Temple's inequality for a hindered plane rotor

(a) A plane rotor has H = −d²/dθ² + V with V = (1/4) cos θ − (1/4) cos 2θ, on 2π-periodic functions and in units of its rotational constant. E₀ is its lowest energy. Enclose E₀ from the mean and variance of H in simple states, with a proved bound on the next level.
(b) As in (a), with V = (1/2) cos θ − (1/4) cos 2θ.

Bounds are rounded outwards (lower ones down, upper ones up), and energy variances are rounded up. Gaps and percentages come from the rounded numbers as printed.

(a) The ground state has no node, so work among states even in θ. With c = cos θ ∈ [−1, 1], V = −c²/2 + c/4 + 1/4.

Let E₁ be the next level in this sector. Without V, level n is n². Since
  V + 1/2 = −c²/2 + c/4 + 3/4 = (c + 1)(3/4 − c/2) ≥ 0
min–max gives E₁ ≥ 1 − 1/2 = 1/2.

If E₁ ≥ ρ, then (H − E₀)(H − ρ) ≥ 0, so a state of mean energy η < ρ and variance σ² gives Temple's bounds η − σ²/(ρ − η) ≤ E₀ ≤ η. Take ρ = 1/2.

For ψ = 1 − c/2, Hψ = c³/4 − 5c²/8 − 3c/8 + 1/4. Averaging over the normalized measure, ⟨cⁿ⁺²⟩/⟨cⁿ⟩ = (n + 1)/(n + 2) and odd moments vanish, so ⟨c²⟩ = 1/2, ⟨c⁴⟩ = 3/8 and ⟨c⁶⟩ = 5/16. Then
  ‖ψ‖² = ⟨c²/4 − c + 1⟩ = 1/8 + 1 = 9/8
  (ψ, Hψ) = ⟨−c⁴/8 + 9c³/16 − 7c²/16 − c/2 + 1/4⟩ = −3/64 − 7/32 + 1/4 = −1/64
  ‖Hψ‖² = ⟨c⁶/16 − 5c⁵/16 + 13c⁴/64 + 19c³/32 − 11c²/64 − 3c/16 + 1/16⟩ = 5/256 + 39/512 − 11/128 + 1/16 = 37/512
so η = (−1/64)/(9/8) = −1/72 and σ² = (37/512)/(9/8) − (1/72)² = 83/1296. Thus E₀ ≥ −1/72 − (83/1296)/(1/2 + 1/72) = −41/296 > −0.13852.

For ψ = 1 − c/3 + c²/6, Hψ = −c⁴/12 + 5c³/24 + c²/8 − c/6 − 1/12. With ⟨c⁸⟩ = 35/128 as well,
  ‖ψ‖² = ⟨c⁴/36 − c³/9 + 4c²/9 − 2c/3 + 1⟩ = 1/96 + 2/9 + 1 = 355/288
  (ψ, Hψ) = ⟨−c⁶/72 + c⁵/16 − 19c⁴/144 + 5c³/36 + c²/6 − 5c/36 − 1/12⟩ = −5/1152 − 19/384 + 1/12 − 1/12 = −31/576
  ‖Hψ‖² = ⟨c⁸/144 − 5c⁷/144 + 13c⁶/576 + 23c⁵/288 − 23c⁴/576 − 11c³/144 + c²/144 + c/36 + 1/144⟩ = 35/18432 + 65/9216 − 23/1536 + 1/288 + 1/144 = 9/2048
so η = (−31/576)/(355/288) = −31/710 and σ² = (9/2048)/(355/288) − (31/710)² < 0.00166. Thus E₀ ≥ −31/710 − 0.00166/(1/2 + 31/710) > −0.04672.

So −0.04672 ≤ E₀ ≤ −0.04366, a gap of 0.67% of the zero-point energy (0.456). Numerically (uncertified) E₀ ≈ −0.044124. On the same scale the lower bounds −0.13852 and −0.04672 miss it by 21% and 0.57%, and the upper bounds −0.01388 and −0.04366 by 6.6% and 0.10%. Weinstein's η − σ, which is first order in σ, gives only E₀ ≥ −0.08441 for the last state.

(b) With c = cos θ ∈ [−1, 1], V = −c²/2 + c/2 + 1/4.

Without V, level n is n². Since
  V + 3/4 = −c²/2 + c/2 + 1 = (c + 1)(1 − c/2) ≥ 0
min–max gives E₁ ≥ 1 − 3/4 = 1/4.

Take ρ = 1/4.

For ψ = 1 − c/2, Hψ = c³/4 − 3c²/4 − c/8 + 1/4. Averaging over the normalized measure, ⟨cⁿ⁺²⟩/⟨cⁿ⟩ = (n + 1)/(n + 2) and odd moments vanish, so ⟨c²⟩ = 1/2, ⟨c⁴⟩ = 3/8 and ⟨c⁶⟩ = 5/16. Then
  ‖ψ‖² = ⟨c²/4 − c + 1⟩ = 1/8 + 1 = 9/8
  (ψ, Hψ) = ⟨−c⁴/8 + 5c³/8 − 11c²/16 − c/4 + 1/4⟩ = −3/64 − 11/32 + 1/4 = −9/64
  ‖Hψ‖² = ⟨c⁶/16 − 3c⁵/8 + c⁴/2 + 5c³/16 − 23c²/64 − c/16 + 1/16⟩ = 5/256 + 3/16 − 23/128 + 1/16 = 23/256
so η = (−9/64)/(9/8) = −1/8 and σ² = (23/256)/(9/8) − (1/8)² = 37/576. Thus E₀ ≥ −1/8 − (37/576)/(1/4 + 1/8) = −8/27 > −0.29630.

For ψ = 1 − 3c/5 + c²/5, Hψ = −c⁴/10 + 2c³/5 + c²/20 − c/4 − 3/20. With ⟨c⁸⟩ = 35/128 as well,
  ‖ψ‖² = ⟨c⁴/25 − 6c³/25 + 19c²/25 − 6c/5 + 1⟩ = 3/200 + 19/50 + 1 = 279/200
  (ψ, Hψ) = ⟨−c⁶/50 + 7c⁵/50 − 33c⁴/100 + 8c³/25 + 17c²/100 − 4c/25 − 3/20⟩ = −1/160 − 99/800 + 17/200 − 3/20 = −39/200
  ‖Hψ‖² = ⟨c⁸/100 − 2c⁷/25 + 3c⁶/20 + 9c⁵/100 − 67c⁴/400 − 29c³/200 + 19c²/400 + 3c/40 + 9/400⟩ = 7/2560 + 3/64 − 201/3200 + 19/800 + 9/400 = 423/12800
so η = (−39/200)/(279/200) = −13/93 and σ² = (423/12800)/(279/200) − (13/93)² < 0.00415. Thus E₀ ≥ −13/93 − 0.00415/(1/4 + 13/93) > −0.15044.

So −0.15044 ≤ E₀ ≤ −0.13978, a gap of 1.8% of the zero-point energy (0.609). Numerically (uncertified) E₀ ≈ −0.140569. On the same scale the lower bounds −0.29630 and −0.15044 miss it by 26% and 1.6%, and the upper bounds −0.12500 and −0.13978 by 2.6% and 0.13%. Weinstein's η − σ, which is first order in σ, gives only E₀ ≥ −0.20421 for the last state.